The lowest ³Pᵉ level of Be²⁺, with all forces screened at κ = 0.5

Two electrons move in continuous space around a fixed nucleus of charge 4. In atomic units,
H = p₁²/2 + p₂²/2 − 4exp(−0.5r₁)/r₁ − 4exp(−0.5r₂)/r₂ + exp(−0.5r₁₂)/r₁₂.
The ³Pᵉ sector has L = 1, even parity and antisymmetry in the positions of 1 and 2. It has no s orbitals, so its continuum starts at E∞, the screened 2p energy of Be³⁺. Enclose its lowest level E₁, relative to the binding energy B₁ = E∞ − E₁, taking the bound on E₂ from a homotopy.

Bounds and the final range are rounded outwards (lower ends down, upper ends up). Gaps and shortfalls come from the printed numbers, unless stated otherwise.

The start. Dropping exp(−0.5r₁₂)/r₁₂ leaves H(0), two electrons in −4exp(−0.5r)/r. Counting nodes in interval arithmetic gives −0.524291897 ≤ E∞ ≤ −0.524291896. Every other orbital with l ≥ 1 lies above −0.010, and twice that exceeds E∞, so below E∞ one electron stays in 2p. Screening raises a level by between 0 and 2:
orbital | Coulomb | screened ≥ | Coulomb + 2
2p | −2.0000 | −0.5243 | 0
There is no 3p level below −0.01.
Adding E∞, the lowest ³Pᵉ levels of H(0) are at least −1.0486 (2p²) and −0.5343 (all the rest).

The homotopy. H(t) = H(0) + t exp(−0.5r₁₂)/r₁₂ increases with t, so E₂ ≥ −0.5343, which is H(0)'s bound, holds at t = 1 too, with no intermediate step.

Temple and Lehmann. Take the bound on E₂ as ρ = −0.5343. No level lies between E₁ and ρ, so (H − E₁)(H + 0.5343) ≥ 0. Any ψ with ⟨H⟩ < −0.5343 and variance σ² then gives E₁ ≥ ⟨H⟩ − σ²/(−0.5343 − ⟨H⟩). Temple's bound uses the lowest Rayleigh–Ritz function, and Lehmann's the function that maximizes the right-hand side, among
ψ = AP(Ω) exp(−2r₁ − 1.3r₂) + AP(Ω − 2) exp(−4.4r₁ − 4.4r₂) − (1 ↔ 2),
where wⱼ = xⱼ + iyⱼ, A = w₁z₂ − z₁w₂, and each P(n) is any polynomial of degree n in r₁, r₂, r₁₂ (absent for n < 0). The table gives the Ritz upper bound, that function's variance, the two lower bounds, and the gap from Lehmann to Ritz.
Ω | terms | Ritz | σ² | Temple | Lehmann | gap/B₁ | seconds
0 | 1 | −0.81 | 0.0395 | −0.96 | −0.96 | 0.50 | 0.05
1 | 4 | −0.8221 | 0.02042 | −0.894 | −0.875 | 0.17 | 0.08
2 | 11 | −0.82686 | 0.00102 | −0.8304 | −0.8291 | 0.0074 | 0.2
3 | 23 | −0.82698 | 2.70e-4 | −0.82791 | −0.82747 | 0.0016 | 0.5
4 | 42 | −0.827004 | 2.76e-5 | −0.827099 | −0.827058 | 1.8e-4 | 0.9
5 | 69 | −0.8270053 | 4.14e-6 | −0.827020 | −0.8270126 | 2.4e-5 | 2
6 | 106 | −0.82700553 | 3.82e-7 | −0.8270069 | −0.82700620 | 2.2e-6 | 4
Interval arithmetic certifies −0.82700620 ≤ E₁ ≤ −0.82700553, and the upper bound gives the scale B₁ ≈ 0.3027.

A certificate of 8 terms:
ψ = (1 − 0.24r₂ − 0.21r₁ + 0.12r₁₂ + 0.051r₂² + 0.083r₁² + 0.028r₁r₁₂ − 0.019r₁₂²) A exp(−2r₁ − 1.3r₂) − (1 ↔ 2)
has ⟨H⟩ ≈ −0.82674 and σ² ≈ 0.00104. Subtracting 0.00104/0.29244 gives E₁ ≥ −0.8303, which is 0.011 B₁ short of the upper bound. Refitting without each term in turn, with unrounded coefficients, multiplies the shortfall by 100, 3.3, 8.0, 7.4, 2.4, 6.2, 2.0, 3.8.

Where the slack in E₁ is. By quadrature, each range of the larger distance holds these shares of the Ritz function's probability and variance:
max(r₁, r₂) | probability at Ω = 5 | σ² at Ω = 2 | σ² at Ω = 5
below 0.5 | 0.1% | 8.9% | 14.2%
0.5 to 1 | 4.4% | 51.0% | 26.9%
1 to 2 | 46.4% | 19.9% | 44.9%
2 to 6 | 49.0% | 19.2% | 12.5%
above 6 | 0.1% | 1.0% | 1.5%

What follows. One unit of energy is about 27.211 eV, and the approximate values come from the lower ends. The last 2 columns show how far each lower bound falls short of the best upper one, divided by that level's scale.
k | Bₖ | ≈ Bₖ in eV | H(0) | Lehmann
1 | 0.30271363 to 0.30271431 | 8.24 | 0.73 | 2.2e-6
Any second ³Pᵉ level is bound by at most 0.011.